Sum-rule bounds on the π polarizability of calicene

Calicene, C₈H₆, has the SMILES C1=CC(=C2C=C2)C=C1, whose order numbers its heavy atoms. It is held planar, with these (y, z) in Å and their images under y → −y: C1 (0.73, −2.14), C2 (1.17, −0.85), C3 (0, 0.02), C4 (0, 1.37), C5 (−0.66, 2.64). Hydrogens lie on the outer bisectors, with C–H = 1.09 Å. Ĥ is the Coulomb Hamiltonian of 8 π electrons (46 more are frozen) in 8 orbitals: π₁² π₂² π₃² π₄² of Hartree–Fock (RHF) in cc-pVDZ, and the 4 virtual π combinations closest to the STO-3G space. Its rounded integrals define a finite-basis problem, not the continuum one. Energies are in Eh, with totals counted from E(RHF) = −306.316 Eh. The Fock levels are π₁ −0.542 (30% on C4), π₂ −0.457 (18% each on C1 and C8), π₃ −0.280 (34% on C3), π₄ −0.274 (34% each on C2 and C7), π₅ 0.197 (37% on C4), π₆ 0.234 (50% each on C5 and C6), π₇ 0.398 (34% each on C1 and C8) and π₈ 0.438 (39% on C3). Percentages are uncertified weights of orbitals on atoms and, below, of vectors in excitations i → a of the RHF determinant (only the largest are listed).

ψ is the lowest of 900 ¹A₁ states (in C₂v). An excited state n, at ω above it, has strength s = |⟨n|Z|ψ⟩|², where Z sums the electrons' coordinates. Bound α_zz = 2Σs/ω, and likewise α_yy, in atomic units, from the sums m_k = Σsωᵏ, which are expectation values in ψ, and a sharp floor under ω. Bounds are rounded outwards. Widths are taken from the printed bounds; other table entries, intermediate steps and diagnostics use unrounded values.

Z takes ψ into 899 excited ¹A₁ states, as 69% π₃ → π₅ and 15% π₄ → π₇. The lowest (38% π₄ → π₆) has ω ≥ Δ = 0.272. Both ψ and Δ come from an untimed diagonalization, and are then verified. The sums are m₀ = 9.29501, m₁ = 3.33199, m₂ = 1.31890 and m₃ = 0.589114. Putting every ω at Δ gives Unsöld's α_zz ≤ 2m₀/Δ = 18.590/0.272 ≈ 68.4. The mean is a₁ = m₁/m₀ = 0.35847, so by convexity α_zz ≥ 18.590/0.35847 ≈ 51.8. With the variance b₁² = m₂/m₀ − a₁² ≈ 0.01339, the worst case is a 2×2 matrix with elements a₁, b₁ and a* that has one level at Δ. That needs a* = 0.272 + 0.01339/(0.35847 − 0.272) ≈ 0.4269, so α_zz ≤ 18.590/(0.35847 − 0.01339/0.4269) ≈ 56.9. From m₃ the true element is a₂ ≈ 0.5761, and 18.590/(0.35847 − 0.01339/0.5761) ≈ 55.45 is a lower bound again. In general the sums through m_2k fix k Lanczos steps, and α_zz = 2m₀/(a₁ − b₁²/(a₂ − b₂²/…)). As the derivatives of 1/ω alternate in sign, this is too low when cut off after a_k (Gauss), and too high when closed by the a* that puts a pole at Δ (Radau):
k | a_k | b_k | a* | α_zz ≥ | ≤ | width/middle
1 | 0.3585 | 0.1157 | 0.4269 | 51.8 | 56.9 | 9.4%
2 | 0.5761 | 0.2392 | 0.6556 | 55.45 | 56.16 | 1.3%
3 | 1.005 | 0.3835 | 0.6930 | 55.88 | 56.02 | 0.25%
4 | 1.153 | 0.4349 | 0.6831 | 55.950 | 55.979 | 0.052%
5 | 1.205 | 0.5663 | 0.8863 | 55.9641 | 55.9715 | 0.013%

The 5 steps take 2 ms. At k = 2, Gauss puts the rounded strengths 7.831 at 0.308 and 1.464 at 0.626, and Radau 5.235 at 0.272, 3.853 at 0.448 and 0.207 at 0.870. The uncertified spectrum's main lines are 1.20 at 0.272 (38% π₄ → π₆), 3.61 at 0.279 (52% π₃ → π₅) and 1.53 at 0.335 (33% π₂ → π₅). Radau's pole at Δ gives 69% of its bound, but the real level only 16% of α_zz. The upper side has 26% of the unrounded slack. The oscillator strengths sum to 2m₁ = 6.66, against 8 active electrons.

Y takes ψ into 864 excited ¹B₂ states, as 25% π₁ → π₆, 23% π₄ → π₈ and 14% π₃ → π₇. The lowest (66% π₄ → π₅) has ω ≥ Δ = 0.244. Here m₀ = 3.991, so α_yy ≤ 7.981/0.244 ≈ 32.8, and then:
k | a_k | b_k | a* | α_yy ≥ | ≤ | width/middle
1 | 0.5040 | 0.1000 | 0.2825 | 15.8 | 17.1 | 7.9%
2 | 0.5730 | 0.3288 | 0.6159 | 16.40 | 16.67 | 1.6%
3 | 0.8261 | 0.3648 | 0.8774 | 16.577 | 16.634 | 0.34%
4 | 1.210 | 0.4289 | 0.7968 | 16.615 | 16.627 | 0.072%

By each table's last row, the difference α_zz − α_yy lies in [39.3371, 39.3565], and its sign is settled at k = 1. At a frequency ν < 0.272, 2/ω becomes 1/(ω − ν) + 1/(ω + ν). At k = 5, the ν² coefficient of α_zz lies in [587.4, 589.1], and α_zz(ν) in:
ν | k = 1 | k = 2 | k = 5
0.082 | [54.7, 61.6] | [59.3, 60.6] | [60.250, 60.274]
0.16 | [64.7, 81.5] | [74.4, 79.1] | [77.51, 77.74]
0.24 | [93.9, 214.7] | [134, 199] | [167, 181]

Changing C3–C4 from 1.35 Å (moving its two sides rigidly), with new orbitals:
C3–C4 | Δ | m₀ | a₁ | b₁ | α_zz at k = 1 | at k = 5
1.20 Å | 0.292 | 8.354 | 0.3983 | 0.109 | [41.9, 45.3] | [44.4461, 44.4511]
1.50 Å | 0.243 | 10.33 | 0.3233 | 0.128 | [63.8, 72.1] | [71.208, 71.219]
1.60 Å | 0.221 | 11.02 | 0.3030 | 0.136 | [72.7, 84.3] | [83.356, 83.370]

So α_zz rises at each step from 1.20 Å to 1.60 Å.